Frustrating spins 1/2 on a 12-site fragment of the simple cubic lattice

All 12 sites have spin s = 1/2. H = Σ J Sᵢ·Sⱼ over 16 bonds:
J = 1 on 1–7, 2–8, 3–5, 4–6, 5–11, 6–12, 7–9, 8–10
J = −1 on 5–6, 5–7, 6–8, 7–8
J = x on 1–2, 3–4, 9–10, 11–12
As x rises from 0, bound the first point x* at which the ground state's total spin changes.

Bounds are rounded outwards (lower ones down, upper ones up), and the intercepts and slopes of the states' lines are rounded up. Percentages come from the printed bounds.

Write H = A + xB. For x ≤ 0, Lieb–Mattis applies to the sublattices {1,2,3,4,9,10,11,12} and {5,6,7,8}, of spins 8×1/2 = 4 and 4×1/2 = 2, so S = 2. Let E be the lowest energy with S = 2, and F that of the other 6 sectors. Certified diagonalization (<0.1 s) gives, at x = 0:
S | multiplets | energy ≥ | slope ⟨B⟩ ≤
0 | 132 | −4.175 | 0.084
1 | 297 | −4.228 | −0.276
2 | 275 | −4.376 | 0.747
3 | 154 | −3.205 | 0.882
4 | 54 | −1.909 | 0.963
5 | 11 | −0.501 | 1.001
The one sector left out has energy ≥ 0.999.

Split B into solvable pieces:
  S₁·S₂ ≥ −(1/2)×(1/2 + 1) = −0.75; likewise S₃·S₄, S₉·S₁₀ and S₁₁·S₁₂
So B ≥ −4×0.75 = −3. By Weyl, F ≥ −4.228 − 3x while E's state at x = 0 gives E ≤ −4.375 + 0.747x, so x* ≥ 0.147/3.747 ≥ 0.0392.

E and F are concave, so they lie above their chords and below their states' lines ⟨A⟩ + x⟨B⟩. The spin holds while one of E's lines is under F's chords, and has changed once one of F's lines is under E's chords. A coarse scan first finds the spin changed at x = 0.5, so start there.
x = 0.5: E ≥ −4.067 with line −4.255 + 0.378x, and F ≥ −4.739 (S = 0) with line −4.056 − 1.365x.
  −4.375 + 0.747x minus F's chord is −0.147 at 0 and 0.7375 at 0.5, so x* ≥ 0.5×0.147/0.8845 ≥ 0.083.
  −4.056 − 1.365x minus E's chord is 0.32 at 0 and −0.6715 at 0.5, so x* ≤ 0.5×0.32/0.9915 ≤ 0.162.
x = 0.1: E ≥ −4.303 with line −4.374 + 0.714x, and F ≥ −4.257 (S = 1) with line −4.224 − 0.318x.
  [0, 0.1] is safe: at worst, at 0.1, −4.302 < −4.257.
  −4.374 + 0.714x minus F's chord is −0.0456 at 0.1 and 0.722 at 0.5, so x* ≥ 0.1 + 0.4×0.0456/0.7676 ≥ 0.123.
  −4.224 − 0.318x minus E's chord is 0.0472 at 0.1 and −0.316 at 0.5, so x* ≤ 0.1 + 0.4×0.0472/0.3632 ≤ 0.152.
x = 0.17: E ≥ −4.2538 with line −4.3702 + 0.6854x, and F ≥ −4.3118 (S = 0) with line −4.1086 − 1.1947x.
  −4.374 + 0.714x minus F's chord is −0.0456 at 0.1 and 0.05918 at 0.17, so x* ≥ 0.1 + 0.07×0.0456/0.10478 ≥ 0.1304.
  −4.1086 − 1.1947x minus E's chord is 0.07493 at 0.1 and −0.057899 at 0.17, so x* ≤ 0.1 + 0.07×0.07493/0.132829 ≤ 0.1395.
x = 0.135: E ≥ −4.2781 with line −4.3725 + 0.7004x, and F ≥ −4.2708 (S = 0) with line −4.1166 − 1.1417x.
  [0.1, 0.135] is safe: at worst, at 0.135, −4.277 < −4.271.
  −4.3725 + 0.7004x minus F's chord is −0.007146 at 0.135 and 0.058368 at 0.17, so x* ≥ 0.135 + 0.035×0.007146/0.065514 ≥ 0.1388.
  −4.1166 − 1.1417x minus E's chord is 0.0073705 at 0.135 and −0.056889 at 0.17, so x* ≤ 0.135 + 0.035×0.0073705/0.0642595 ≤ 0.1391.

So 0.1388 ≤ x* ≤ 0.1391. The width is 0.22% of the lower end, and Weyl's bound reached 28% of that end. To first order in x, S = 1 would cross at (−4.228 + 4.376)/(0.747 + 0.276) ≈ 0.145. Classical spins start to cant near 0.250. Further diagonalization finds a ground state with S = 0 at x = 0.14, 0.5, 1, 1.5 and 2; S = 2 at x = 3, 5 and 10.